Low levels of the Hulthén potential, bounded by tangent power laws

In the continuum in three dimensions, H = −½∇² + V(r) in atomic units, with V(r) = −0.025/(e^(0.025r) − 1). A level (n,ℓ) has n radial nodes and angular momentum ℓ. Bound (0,0), (0,1), (1,0), (0,2), (1,1), (0,3), (2,0), (2,1) and (1,3), with errors relative to each level's binding energy.

Bounds are rounded outwards (lower ones down, upper ones up). Errors and gaps come from the printed numbers.

Here V′ = 0.000625e^(0.025r)/(e^(0.025r) − 1)² is positive, and V″ = 0.000015625(e^(0.025r) − 2e^(0.05r)/(e^(0.025r) − 1))/(e^(0.025r) − 1)². If V is a convex function of h(r), each tangent c + a h lies below V and bounds every level from below, by min–max. Concavity gives upper bounds. Any contact radius t is valid. The tables round the best t, and give the tangent's a and c, the level in the potential a h, and the bound that results. Errors are measured from the middle of the node count's intervals, in the last table.

For h = −1/r, rV″ + 2V′ = 0.000015625(80 + r)e^(0.025r)/(e^(0.025r) − 1)² − 0.00003125r e^(0.05r)/(e^(0.025r) − 1)³ is negative, so V is concave in h. Then a = 0.000625t²e^(0.025t)/(e^(0.025t) − 1)² and c = 0.000625(t e^(0.025t)/(e^(0.025t) − 1) − 40)/(e^(0.025t) − 1). The Coulomb levels give E ≤ c − 0.5a²/N², with N = n + ℓ + 1. This is best where t³V′ = 0.000625t³e^(0.025t)/(e^(0.025t) − 1)² equals N².
level | N | t | a | c | level of a h | upper | error
(0,0) | 1 | 1 | 0.9999479 | 0.0123958 | −0.4999479 | −0.487552 | 0.0054%
(0,1) | 2 | 4 | 0.9991671 | 0.0120835 | −0.1247919 | −0.112708 | 0.047%
(1,0) | 2 | 4 | 0.999167 | 0.012083 | −0.124792 | −0.11270 | 0.10%
(0,2) | 3 | 9 | 0.995792 | 0.0115641 | −0.0550890 | −0.043524 | 0.18%
(1,1) | 3 | 9 | 0.99579 | 0.011564 | −0.055089 | −0.04352 | 0.43%
(0,3) | 4 | 16.2 | 0.98644 | 0.010822 | −0.030408 | −0.01958 | 0.57%
(2,0) | 3 | 9 | 0.99579 | 0.011564 | −0.055089 | −0.04352 | 0.55%
(2,1) | 4 | 16.2 | 0.98644 | 0.010822 | −0.030408 | −0.01958 | 1.8%
(1,3) | 5 | 26 | 0.96552 | 0.009829 | −0.018645 | −0.00881 | 3.7%

From below, V ≥ −1/r gives E ≥ −0.5/N²: −0.500 for (0,0), −0.125 for (0,1), −0.125 for (1,0), −0.0556 for (0,2), −0.0556 for (1,1), −0.0313 for (0,3), −0.0556 for (2,0), −0.0313 for (2,1) and −0.0200 for (1,3).

A validated node count gives the true levels. They are shown with the gap between the best bounds above, the uncertified mean radius, and the local power 1 + rV″/V′ there:
level | E between | envelope gap | ⟨r⟩ | power
(0,0) | −0.4875782 and −0.4875781 | 2.6% | 1.50 | −1.00
(0,1) | −0.1127605 and −0.1127604 | 11% | 5.01 | −1.00
(1,0) | −0.1128126 and −0.1128124 | 11% | 6.01 | −1.00
(0,2) | −0.0436031 and −0.0436030 | 28% | 10.6 | −1.01
(1,1) | −0.0437069 and −0.0437068 | 28% | 12.6 | −1.02
(0,3) | −0.019692 and −0.019691 | 60% | 18.3 | −1.03
(2,0) | −0.0437587 and −0.0437586 | 28% | 13.6 | −1.02
(2,1) | −0.019949 and −0.019948 | 59% | 23.4 | −1.06
(1,3) | −0.009153 and −0.009152 | 122% | 32.9 | −1.11

Of the eight steps between these levels in order of energy, the envelopes prove (0,0) < (1,0), (0,1) < (2,0) and (0,2) < (2,1). Concavity in −1/r itself (Baumgartner–Grosse–Martin) puts (1,0) below (0,1), (1,1) below (0,2) and (2,0) below (1,1), in fact by 0.000052, 0.00010 and 0.000052.